Two-sided Dirac bounds for a quark with scalar confinement

In the continuum in three dimensions (ħ = c = 1, unit mass), the radial Dirac equations are G′ + κG/r = (1 + S + E − V)F and F′ − κF/r = (1 + S − E + V)G, with V = −0.3/r and S = 0.4 ln(1 + r). The less singular solution is taken at r = 0. Bound the lowest level above −1 for κ = −1, κ = −2 and κ = 1. Errors are relative to E.

Bounds are rounded outwards (lower ones down, upper ones up). Errors come from the printed numbers.

Eliminating F shows that Q = ∫[(G′ + κG/r)²/(1 + S + E − V) + (1 + S − E + V)G²] dr vanishes on an eigenfunction. Its denominator is positive for E > −1, as V ≤ S. Completing the square with any guess y(r) for −F/G gives Q ≥ ∫(1 + y²)(L − E)G² dr, where L = V + ((1 + S)(1 − y²) + y′ − 2κy/r)/(1 + y²). So E ≥ inf L. Since Q falls as E rises, any G with Q < 0 at a trial energy puts a level below it (Talman's minimax). Averages are taken in G². From a simple start, and with coefficients from convex optimization, each step adds the term that does best and can be rounded and proved in interval arithmetic, with near ties going to the shorter formula. A few of the others, picked by rank, are compared with it, using unrounded and uncertified optima. The tables give L at a few radii, the lower bound's error, and the time to round and prove it. Errors are measured from the middle of a validated node count's interval.

Take κ = −1.
1. With y = 0.3, L = V + (0.91(1 + S) + 0.6/r)/1.09 ≥ 1.305, tightest at r ≈ 1.3.
2. Adding e^(−0.5r) removes 97% of the error. That gain would be 98% as large with r e^(−0.2r) and 48% with 1/(0.5 + r). With y = 0.385 − 0.2187e^(−0.5r), y′ + 2y/r = 0.77/r + 0.10935(r − 4)e^(−0.5r)/r and L ≥ 1.3603, tightest at r ≈ 0.70 and 2.3.
3. Adding r/√(0.25 + r²) removes 46% of the error. That gain would be 92% as large with r e^(−2r) and 57% with 1/(0.2 + r). With y = 0.369 − 0.2148e^(−0.5r) + 0.0137r/√(0.25 + r²), y′ + 2y/r = 0.738/r + 0.1074(r − 4)e^(−0.5r)/r + 0.0274(3 + 8r²)/(1 + 4r²)^(3/2) and L ≥ 1.3612, tightest at r ≈ 0.66 and 2.1.
4. Adding r/(5 + r) removes 33% of the error. That gain would be 87% as large with e^(−0.2r) and 4.9% with 1/(0.2 + r). With y = 0.31 − 0.1563e^(−0.5r) + 0.0183r/√(0.25 + r²) + 0.1197r/(5 + r), y′ + 2y/r = 0.62/r + 0.07815(r − 4)e^(−0.5r)/r + 0.0366(3 + 8r²)/(1 + 4r²)^(3/2) + 0.1197(15 + 2r)/(5 + r)² and L ≥ 1.36155, tightest at r ≈ 0.86 and 2.5.
A node count gives 1.362271 < E < 1.362273.
step | L(0.3) | L(0.83) | L(1.6) | L(2.6) | L(4) | error | time
1 | 1.757 | 1.338 | 1.310 | 1.359 | 1.435 | 4.2% | 20 ms
2 | 1.3760 | 1.3607 | 1.3613 | 1.3607 | 1.3710 | 0.14% | 0.1 s
3 | 1.3624 | 1.3614 | 1.3616 | 1.3619 | 1.3736 | 0.079% | 0.2 s
4 | 1.36681 | 1.36158 | 1.36211 | 1.36159 | 1.36659 | 0.053% | 0.4 s
G = r e^(−0.86r) has ⟨V + S⟩ ≈ 0.121020 and ⟨0.86²/(2.3678 + S − V)⟩ ≈ 0.246699, whose sum is below 0.3678, so E ≤ 1.3678 (0.41%). G = r e^(−0.993√(r² + 0.64)) has ⟨V + S⟩ ≈ 0.123443 and ⟨(0.993r/√(0.64 + r²))²/(2.3642 + S − V)⟩ ≈ 0.240742, whose sum is below 0.3642, so E ≤ 1.3642 (0.14%). The Schrödinger equation gives about 1.4556, rest mass included, which these bounds exclude even without the node count.

Take κ = −2.
1. With y = 0.25, L = V + (0.9375(1 + S) + 1/r)/1.0625 ≥ 1.58, tightest at r ≈ 2.5.
2. Adding 1/(5 + r) removes 95% of the error. That gain would be 99% as large with r/√(25 + r²). With y = 0.485 − 1.866/(5 + r), y′ + 4y/r = 1.94/r − 1.866(20 + 3r)/(r(5 + r)²) and L ≥ 1.6116, tightest at r ≈ 2.1 and 7.2.
3. Adding r/(0.25 + r²) removes 94% of the error. That gain would be 97% as large with e^(−r). With y = 0.4737 − 1.7037/(5 + r) − 0.0306r/(0.25 + r²), y′ + 4y/r = 1.8948/r − 1.7037(20 + 3r)/(r(5 + r)²) − 0.1224(5 + 12r²)/(1 + 4r²)² and L ≥ 1.613093, tightest at r ≈ 2.1 and 4.1.
A node count gives 1.6131870 < E < 1.6131872.
step | L(0.9) | L(1.8) | L(2.9) | L(4.1) | L(6) | error | time
1 | 1.821 | 1.602 | 1.584 | 1.614 | 1.676 | 2.1% | 20 ms
2 | 1.6351 | 1.6120 | 1.6122 | 1.6126 | 1.6119 | 0.098% | 0.1 s
3 | 1.613138 | 1.613116 | 1.613126 | 1.613093 | 1.613613 | 0.0058% | 0.4 s
G = r² e^(−0.81r) has ⟨V + S⟩ ≈ 0.419521 and ⟨0.81²/(2.6196 + S − V)⟩ ≈ 0.200015, whose sum is below 0.6196, so E ≤ 1.6196 (0.40%). G = r² e^(−1.02√(r² + 4)) has ⟨V + S⟩ ≈ 0.4124687 and ⟨(1.02r/√(4 + r²))²/(2.61365 + S − V)⟩ ≈ 0.2011750, whose sum is below 0.61365, so E ≤ 1.61365 (0.029%).

Take κ = 1.
1. With y = −0.3, L = V + (0.91(1 + S) + 0.6/r)/1.09 ≥ 1.3, tightest at r ≈ 1.3.
2. Adding 1/(0.5 + r) removes 97% of the error. That gain would be 93% as large with r/√(4 + r²). With y = 0.417 − 1.613/(0.5 + r), y′ − 2y/r = −0.834/r + 6.452(1 + 3r)/(r(1 + 2r)²) and L ≥ 1.6075, tightest at r ≈ 1.5 and 4.1.
3. Adding r/(0.01 + r²) removes 68% of the error. That gain would be 97% as large with r/√(0.25 + r²). With y = 0.39 − 1.1/(0.5 + r) − 0.3856r/(0.01 + r²), y′ − 2y/r = −0.78/r + 4.4(1 + 3r)/(r(1 + 2r)²) + 38.56(1 + 300r²)/(1 + 100r²)² and L ≥ 1.6129, tightest at r ≈ 1.1 and 3.2.
A node count gives 1.61549 < E < 1.61550.
step | L(0.6) | L(1.6) | L(2.7) | L(4) | L(6) | error | time
1 | 1.41 | 1.31 | 1.36 | 1.43 | 1.53 | 20% | 10 ms
2 | 1.742 | 1.6077 | 1.6096 | 1.6077 | 1.6122 | 0.49% | 0.2 s
3 | 1.6329 | 1.6152 | 1.6135 | 1.6145 | 1.6282 | 0.16% | 0.2 s
G = r² e^(−0.83r) has ⟨V + S⟩ ≈ 0.409454 and ⟨(3/r − 0.83)²/(2.6199 + S − V)⟩ ≈ 0.210401, whose sum is below 0.6199, so E ≤ 1.6199 (0.27%). G = r² e^(−1.03√(r² + 4)) has ⟨V + S⟩ ≈ 0.409426 and ⟨(3/r − 1.03r/√(4 + r²))²/(2.6167 + S − V)⟩ ≈ 0.207238, whose sum is below 0.6167, so E ≤ 1.6167 (0.075%).

Without the node counts, the best bounds above put E(−2) − E(−1) between 0.2488 and 0.2521, and E(1) − E(−2) between −0.0008 and 0.0037, which leaves the sign of this spin–orbit splitting open.